Heat-bath dynamics of sequences of 3 letters with forbidden neighbours

Each site of an infinite chain holds one of a, b, c. There may be no string bc or cb. A configuration's weight has a factor 2 for each a. At rate 1 each site is redrawn given all the others. Bound the generator's gap Δ in equilibrium.

All bounds are rounded outwards (lower ones down, upper ones up). The percentage width comes from the printed bounds, as does the percentage after “at least”, which is rounded down.

Minus the generator is H = Σhᵢ, with projectors hᵢ = 1 − (conditional average over site i). In each context, with a dot for that site, the odds of a:b:c are
2:1:1 in a·a
2:1:0 in a·b b·a b·b
2:0:1 in a·c c·a c·c
Elsewhere its value is forced.
The moves connect all fillings of 2 or more sites, so only constants are invariant.

Path coupling gives Δ ≥ κ if a one-site difference between two copies always heals faster, by κ, than it spreads. The same update rule extends to forbidden configurations, so the copies may pass through those. The difference heals at rate 1, and spreads at the total variation by which it shifts a neighbour's law. When the site beyond is a, b, c, that is:
difference | either side | worst total
a/b | 1/4, 0, 1/3 | 2/3
a/c | 1/4, 1/3, 0 | 2/3
b/c | 1/3, 1/3, 1/3 | 2/3
So κ = 1 − 2/3 = 1/3.

On 2 free sites (in parentheses) between fixed ones, the nonzero blocks of H are
a(aa,ab,ac,ba,bb,ca,cc)a: [[12,−3,−3,−3,0,−3,0], [−6,13,−3,0,−4,0,0], [−6,−3,13,0,0,0,−4], [−6,0,0,13,−4,−3,0], [0,−8,0,−8,16,0,0], [−6,0,0,−3,0,13,−4], [0,0,−8,0,0,−8,16]]/12, eigenvalues 0, 2/3, 5/6, 7/6, 4/3, …
a(aa,ab,ba,bb,ca)b (and 3 more with this spectrum): [[10,−4,−3,0,−3], [−8,12,0,−4,0], [−6,0,13,−4,−3], [0,−8,−8,16,0], [−6,0,−3,0,9]]/12, characteristic polynomial x(x − 1)(x − 2)(12x² − 24x + 11), eigenvalues 0, (6 − √3)/6, 1, (6 + √3)/6, 2
b(aa,ab,ba,bb)b (and 1 more with this spectrum): [[2,−1,−1,0], [−2,3,0,−1], [−2,0,3,−1], [0,−2,−2,4]]/3, eigenvalues 0, 1 (×2), 2
b(aa,ac,ba)c (and 1 more with this spectrum): [[2,−1,−1], [−2,2,0], [−2,0,2]]/3, eigenvalues 0, 2/3, 4/3

A short certificate, checked exactly, is M = {h₁,h₂} + ΣᵢΣ_P aᵢ(P) Pᵢ ≥ 0, where h = ΣP, with one projector P for each context:
context | a₁, a₂ | 1 − Σa
a·a, a·b, a·c, b·a, c·a | 1/3, 1/3 | 1/3
b·b, c·c | 1/2, 1/6 | 1/3
The anticommutators have total weight 1 at distance 1, as in H², and farther terms commute and have products ≥ 0. So the translates of M add up to at most H² − (1/3)H, and Δ ≥ 1/3.

The transfer matrix on a, b, c is [[2,1,1], [2,1,0], [2,0,1]]. From (x − 1)(x² − 3x − 2) = 0 its top eigenvalue is (3 + √17)/2, with left vector (1, 0.3904, 0.3904) and right (1, 0.7808, 0.7808). Unrounded, these give P(aa) = 0.349, P(ab) = 0.136, P(ac) = 0.136, P(ba) = 0.136, P(bb) = 0.0532, P(ca) = 0.136, P(cc) = 0.0532, which add up to 1 before rounding.

Upper bounds. A test function Σₓe^(ikx)uₓ gives Δ ≤ f/S, its Dirichlet form over its variance, per site. Below, [w] is 1 where the string w occurs and 0 elsewhere. For u = [b] − [c] at k = 0, f sums probability × rate × |change|² over one direction of each move that contributes: a(b→a)a 0.0980 × 1/2 × 1; a(b→a)b 0.0382 × 2/3 × 1; a(c→a)a 0.0980 × 1/2 × 1; a(c→a)c 0.0382 × 2/3 × 1; a(c→b)a 0.0980 × 1/4 × 4; b(b→a) 0.0532 × 2/3 × 1; c(c→a) 0.0532 × 2/3 × 1. S is the Fourier sum of the covariances at all distances, and both come from unrounded values. The best few distinct bounds from each length of string, with k the best multiple of π/2 or π/3 for each u:
u | mean | covariance at distance 0, 1, … | k | S | f | Δ ≤
[a] | 0.621 | 0.235, −0.0371, 0.00585 | π | 0.3234 | 0.2198 | 0.680
[b] | 0.189 | 0.154, 0.0173, 0.00893 | 0 | 0.211 | 0.134 | 0.636
[a] − [b] | 0.432 | 0.624, −0.0569, 0.0206 | π | 0.7808 | 0.5741 | 0.736
[b] − [c] | 0 | 0.379, 0.106, 0.0299 | 0 | 0.674 | 0.318 | 0.472
[ab] | 0.136 | 0.118, −0.0185, 0.00292 | 0 | 0.0856 | 0.0834 | 0.975
[bb] | 0.0532 | 0.0503, 0.0121, 0.00136 | 0 | 0.0791 | 0.0908 | 1.15
[aba] | 0.0980 | 0.0884, −0.00960, 0.00585 | π | 0.12144 | 0.13475 | 1.11
[bac] | 0.0299 | 0.0290, −0.000891, −0.000891 | π | 0.0305 | 0.0410 | 1.35
Optimizing u on 2, 3, 4, 5, 6 sites (4, 10, 24, 58, 140 parameters, 0.08 s) gives Δ ≤ 0.4711, 0.465285, 0.465240, 0.465239, 0.465239 at k = 0.

Lower bounds. Let εₘ be the least nonzero level of m consecutive terms with the worst fixed boundary. Terms more than 1 apart commute, so their products are ≥ 0, and ‖h‖ ≤ 1. Squaring the block and adding its translates, as Knabe did, then gives Δ ≥ (mεₘ − 1)/(m − 1). Gosset and Mozgunov's weights j(m + 1 − j) on the terms give (28/27)(ε₆ − 3/28) at m = 6. More flexibly, a semidefinite program makes Σᵢⱼhᵢhⱼ/(m − |i − j|) − γΣhᵢ/m + Y⊗1 − 1⊗Y ≥ 0 on the block, where Y acts on the excited states of m − 1 terms, within each class of strings that they connect. Over all translates Y cancels and only distant products are missing, so H² ≥ γH and Δ ≥ γ.
m | largest matrix | εₘ ≥ | that boundary | Knabe | Gosset–Mozgunov | unknowns in Y | γ | seconds
2 | 7 | 2/3 | a…a | 1/3 | 1/3 | 9 | 0.333 | 0.04
3 | 17 | 0.5802 | a…a | 0.3703 | 0.389 | 79 | 0.4580 | 0.06
4 | 41 | 0.5414 | a…a | 0.388 | 0.406 | 528 | 0.46484 | 0.2
5 | 99 | 0.5199 | a…a | 0.399 | 0.412 | 3244 | 0.465224 | 7
6 | 239 | 0.5065 | a…a | 0.4078 | 0.414 | – | not run | 0.1

What mattered at m = 4. Each version of that inequality is limited by a worst block state (uncertified), whose products at distance 0, 1, … add up to about the best γ, in units of its energy. With Y = 0 it has 15, 35, 35, 15% of its energy on successive terms, whereas Y forces equal shares.
version | % of its energy in the leading contexts | products by distance | γ
Y = 0 | a·a: 66, a·b: 7, a·c: 7, b·a: 7, the rest: 12 (100% in all before rounding) | 1.000, −0.619, 0.015, ≈0 | 0.395
no products beyond distance 1 | a·a: 63, a·b: 8, a·c: 8, b·a: 8, the rest: 13 | 1.000, −0.587 | 0.413
full | a·a: 63, a·b: 8, a·c: 8, b·a: 8, the rest: 13 | 1.000, −0.550, 0.015, ≈0 | 0.46484

So 0.465224 ≤ Δ ≤ 0.465239, a width of 0.0032% of the upper bound. The level ε₆ exceeds Δ by at least 8.8%.